Exactly solvable pieces for the spin-1/2 Heisenberg model on the line graph of the martini lattice, J = (1, 1/3, 1/2)

Spins 1/2 sit on the infinite line graph of the martini lattice (a site on each of its bonds, with two sites joined if those bonds meet). Its 2D cell has six sites (A1 to A3, B1 to B3), and A2(1,−1) is A2 shifted by (1,−1) cells. Each cell's twelve bonds form three symmetry classes:
class 1, J₁ = 1: A1–B1, A1–B2, A2–B1, A2–B3, A3–B2, A3–B3 (making hexagons)
class 2, J₂ = 1/3: B1–B2, B1–B3, B2–B3 (making triangles)
class 3, J₃ = 1/2: A1–A2(1,−1), A1–A3(0,−1), A2–A3(−1,0) (making triangles)
H = Σ J Sᵢ·Sⱼ counts each bond once, with ħ = 1. Bound the ground-state energy per site, e.

Decimal bounds are rounded outwards (lower ones down, upper ones up). Gaps and percentages come from the printed numbers.

Let cₖ be the mean of ⟨S·S⟩ over class k. The classes have 1, 1/2 and 1/2 bonds per site, so e = c₁ + (1/6)c₂ + (1/4)c₃. An operator inequality on a small piece, averaged over its symmetry copies, constrains c₁, c₂ and c₃ in any state. Minimizing e under such constraints gives a lower bound. A piece's sites are numbered as listed, and a sum of spins shares its letter with its quantum number.

Single bonds allow −3/4 ≤ c₁, c₂, c₃ ≤ 1/4, so e ≥ −17/16, with the optimum c = (−3/4, −3/4, −3/4).

Stars.
(a) On the two-arm star {A1, B1, B2}, K = S₂+S₃ and T = S₁+K give S₁·K = (1/2)T(T+1) − (1/2)K(K+1) − 3/8, with minimum −1 at (K, T) = (1, 1/2) (next 0 at (0, 1/2), then 1/2 at (1, 3/2)). Its two bonds of class 1 give 2c₁ ≥ −1, which the last optimum's −3/2 violates.
(b) On the three-arm star {A1, B1, B2, A3(0,−1)}, K = S₂+S₃+S₄ and T = S₁+K give S₁·K = (1/2)T(T+1) − (1/2)K(K+1) − 3/8, with minimum −5/4 at (K, T) = (3/2, 1) (next −3/4 at (1/2, 0), then 1/4 at (1/2, 1)). Its bonds 1–2, 1–3 (class 1) and 1–4 (class 3) give 2c₁ + c₃ ≥ −5/4, which the last optimum's −9/4 violates.
(c) The three-arm star {B1, A1, A2, B2} has the levels of (b). Its bonds 1–2, 1–3 (class 1) and 1–4 (class 2) give 2c₁ + c₂ ≥ −5/4, which the last optimum's −9/4 violates.
By (a), (b) and (c), e = (1/12)(2c₁) + (1/4)(2c₁ + c₃) + (1/6)(2c₁ + c₂) ≥ −1/12 − 5/16 − 5/24 = −29/48, now at c = (−1/2, −1/4, −1/4).

Simplices.
(d) On the triangle {A1, B1, B2}, T = S₁+S₂+S₃ gives S₁·S₂ + S₁·S₃ + S₂·S₃ = (1/2)T(T+1) − 9/8, with minimum −3/4 at T = 1/2 (next 3/4 at 3/2). Its bonds 1–2, 1–3 (class 1) and 2–3 (class 2) give 2c₁ + c₂ ≥ −3/4, which the last optimum's −5/4 violates.
By (a), (b) and (d), e = (1/12)(2c₁) + (1/4)(2c₁ + c₃) + (1/6)(2c₁ + c₂) ≥ −1/12 − 5/16 − 1/8 = −25/48, now at c = (−1/2, 1/4, −1/4).

Complete multipartite pieces gain nothing, as c = (−1/2, 1/4, −1/4) still satisfies the one inequality kept for these pieces: 2c₁ + 2c₂ ≥ −2, from equal weights on the square {A1, B3, B1, B2} (opposite corners first).

Pieces with weighted inner bonds.
(e) On the 5-site piece {A1, B1, B2, A3(0,−1), A2(1,−1)}, K = S₄+S₅, L = S₂+S₃+K and T = S₁+L give 2S₁·L + S₄·S₅ = T(T+1) − L(L+1) + (1/2)K(K+1) − 3/2, with minimum −11/4 at (K, L, T) = (0, 1, 1/2) and (1, 2, 3/2) (next −7/4 at (1, 1, 1/2)). Its bonds 1–2, 1–3 (class 1) and 1–4, 1–5, 4–5 (class 3), counted with their weights, give 4c₁ + 5c₃ ≥ −11/4, which the last optimum's −13/4 violates.
By (a), (d) and (e), e = (7/30)(2c₁) + (1/6)(2c₁ + c₂) + (1/20)(4c₁ + 5c₃) ≥ −7/30 − 1/8 − 11/80 = −119/240, now at c = (−1/2, 1/4, −3/20).

Trial states give upper bounds.
Point the spins in a plane, with A1 at 0°, A2 at 0°, A3 at 0°, B1 at 180°, B2 at 180°, B3 at 180°, and turn them by 120° and 240° per cell along the two axes. Then c₁ = (1/4)cos 180°, c₂ = (1/4)cos 0° and c₃ = (1/4)cos 120°, so e ≤ −23/96 < −0.2395.
Put B1, B2 and B3 down and A1, A2 and A3 up, reversing with each step along the second axis. Then 6 of 6, 0 of 3 and 2 of 3 bonds are antiparallel, so c = (−1/4, 1/4, −1/12) and e ≤ −11/48 < −0.2291.
On each antiparallel bond of class 1, with i up and j down, now apply exp(−2iθ SˣᵢSʸⱼ), and write s = sin θ, u = cos θ. These gates commute, and a partner of spin S shortens a site's mean spin by u^(2S). Summing 2S over a site's partners gives m = 2. With g = uᵐ⁻¹, a gated bond's ⟨S·S⟩ is multiplied by gᵢgⱼ + s(gᵢ + gⱼ), and any other's by u^(2S) for each partner that its ends don't share:
  c₁ = −(1/4)u² − (1/2)su
  c₂ = (1/4)u²
  c₃ = −(1/12)u⁴
At s = 0.53, c ≈ (−0.4045, 0.1798, −0.0431) and e ≤ −0.3853.
Or isolate the bonds {A1, B1}, {A2, B3} and {A3, B2}, repeated in every cell. Rotation-averaged ground states make all other bonds vanish. So e ≤ (−3 × 3/4)/6 = −3/8 = −0.375.

Each row keeps the pieces above it, except in the last column. Gaps run from the exact fractions above to the −0.3853 of the gated state, relative to its magnitude.
pieces added | inequalities kept for these pieces (the strongest for each left side) | e ≥ | gap | e ≥ from these and single bonds
single bonds | 6 | −1.0625 | 176% | −1.0625
stars | 9 | −0.6042 | 57% | −0.6042
simplices | 3 | −0.5209 | 35% | −0.5209
complete multipartite pieces | 1 | −0.5209 | 35% | −0.9792
pieces with weighted inner bonds | 29 | −0.4959 | 29% | −0.4959
The last column also rests on:
  3c₃ ≥ −3/4, from equal weights on the triangle {A1, A3(0,−1), A2(1,−1)}
  4c₁ + 2c₂ ≥ −3/2, from weights 1 (1–2, 1–3, 1–4, 1–5, 2–3, 4–5) on the bow tie {B1, A1, B2, A2, B3}
  for simplices, e = (1/3)(−c₂) + (1/12)(3c₃) + (1/2)(2c₁ + c₂) ≥ −1/12 − 1/16 − 3/8 = −25/48
  for complete multipartite pieces, e = (5/6)c₁ + (1/4)c₃ + (1/12)(2c₁ + 2c₂) ≥ −5/8 − 3/16 − 1/6 = −47/48
  for pieces with weighted inner bonds, e = (7/30)(−c₂) + (1/5)(4c₁ + 2c₂) + (1/20)(4c₁ + 5c₃) ≥ −7/120 − 3/10 − 11/80 = −119/240
Of the inequalities kept in all rows together, 34 aren't printed above, as no bound in the table needs them.

So −0.4959 ≤ e ≤ −0.3853. The gated state leaves slack 0.1910 in (a), 0.1208 in (d) and 0.9165 in (e). Multiplied by 7/30, 1/6 and 1/20, that is 40%, 18% and 41% of the gap of 0.1106 (99% in all, owing to rounding). With e ≤ −0.3853, single bonds and the lettered inequalities force −0.500 ≤ c₁ ≤ −0.263; c₂ ≥ −0.224; c₃ ≥ −0.340. Separable pairs have c₁ ≥ −1/4, so there are entangled bonds in class 1.